Relaxation rate of a birth–death process with stimulated and spontaneous emission

A count n = 0, 1, 2, … rises by one at rate b(n) = 0.5n(n − 1) + 3(n + 1) (pairwise autocatalysis + stimulated and spontaneous emission) and falls by one at rate d(n) = 2n(n − 1) + 2 min(n, 6) (pairwise competition + service). Bound the generator's gap Δ, with no cut-off on n.

Bounds are rounded outwards (lower ones down, upper ones up), and the constant B in Hardy's inequality is rounded up. Percentages come from the printed bounds.

For any observable f, the differences f(n+1) − f(n) decay under a tridiagonal matrix whose row n is −d(n), a(n) = b(n) + d(n+1), −b(n+1). Constants drop out, so its lowest level is Δ. A positive trial vector with successive ratios v(n) gives Chen's Barta-type bound Δ ≥ inf κ(n), κ = a(n) − d(n)/v(n−1) − b(n+1)v(n).
With v = 1, κ = 3n − 3 for n ≥ 6, and runs −1, 2, 5, 8, 11, 14, …. Its least value is at n = 0, and gives no bound.

From π(n+1)/π(n) = b(n)/d(n+1), the equilibrium π runs 0.211, 0.316, 0.237, 0.132, 0.062, 0.026, 0.010, 0.0038, …, with median 1. Hardy's inequality gives Δ ≥ 1/(4B), where B is the largest product of a tail's probability and the resistance Σ1/(πb) between it and the median. From the unrounded π, the largest on each side are 1/b(0) = 1/3 for n = 0 and 0.473 × 0.527 for n ≥ 2. So Δ ≥ 1/(4 × 0.334) ≥ 0.748.

To force κ ≥ x, take p(n) = b(n+1)v(n) from the pivots p(n) = a(n) − x − b(n)d(n)/p(n−1):
n | b | d | a | p at x = 2.99, rounded down | at 3.01, up
0 | 3 | 0 | 5 | 2.01 | 1.99
1 | 6 | 2 | 14 | 5.03 | 4.96
2 | 10 | 8 | 28 | 9.1 | 8.87
3 | 15 | 18 | 47 | 14.3 | 13.6
4 | 21 | 32 | 71 | 21 | 18.6
5 | 28 | 50 | 100 | 30.3 | 21.8
6 | 36 | 72 | 132 | 43.4 | 10.1
7 | 45 | 96 | 169 | 66.4 | −261
8 | 55 | 124 | 211 | – | –
As p(7) ≥ b(8), continue with v = 1. Then κ(8 + j) − 2.99 ≥ 3j + 18.01 ≥ 0, so Δ ≥ 2.99. The pivot −261 shows that a finite block has a level at or below 3.01, so Δ ≤ 3.01.

The same two tests, with x optimized:
pivots kept | tail v | Δ ≥ | Δ ≤ | width over the best upper bound | seconds
2 | 1 | 0.999 | 3.83 | 94% | 0.02
4 | 1 | 2.76 | 3.17 | 14% | 0.02
6 | 1 | 2.979 | 3.029 | 1.7% | 0.02
7 | 1 | 2.9925 | 3.011 | 0.62% | 0.02
9 | 1 | 2.99809 | 3.0003 | 0.074% | 0.02
11 | 1 | 2.99864 | 2.99889 | 0.0083% | 0.02
13 | 1 | 2.99869 | 2.99873 | 0.0013% | 0.02

So 2.99869 ≤ Δ ≤ 2.99873, a width of 0.0013% of the upper bound. Hardy reaches 25% of that bound. The test function n has ⟨b⟩/Var n ≈ 9.57/2.01, about 1.59 times that bound (uncertified).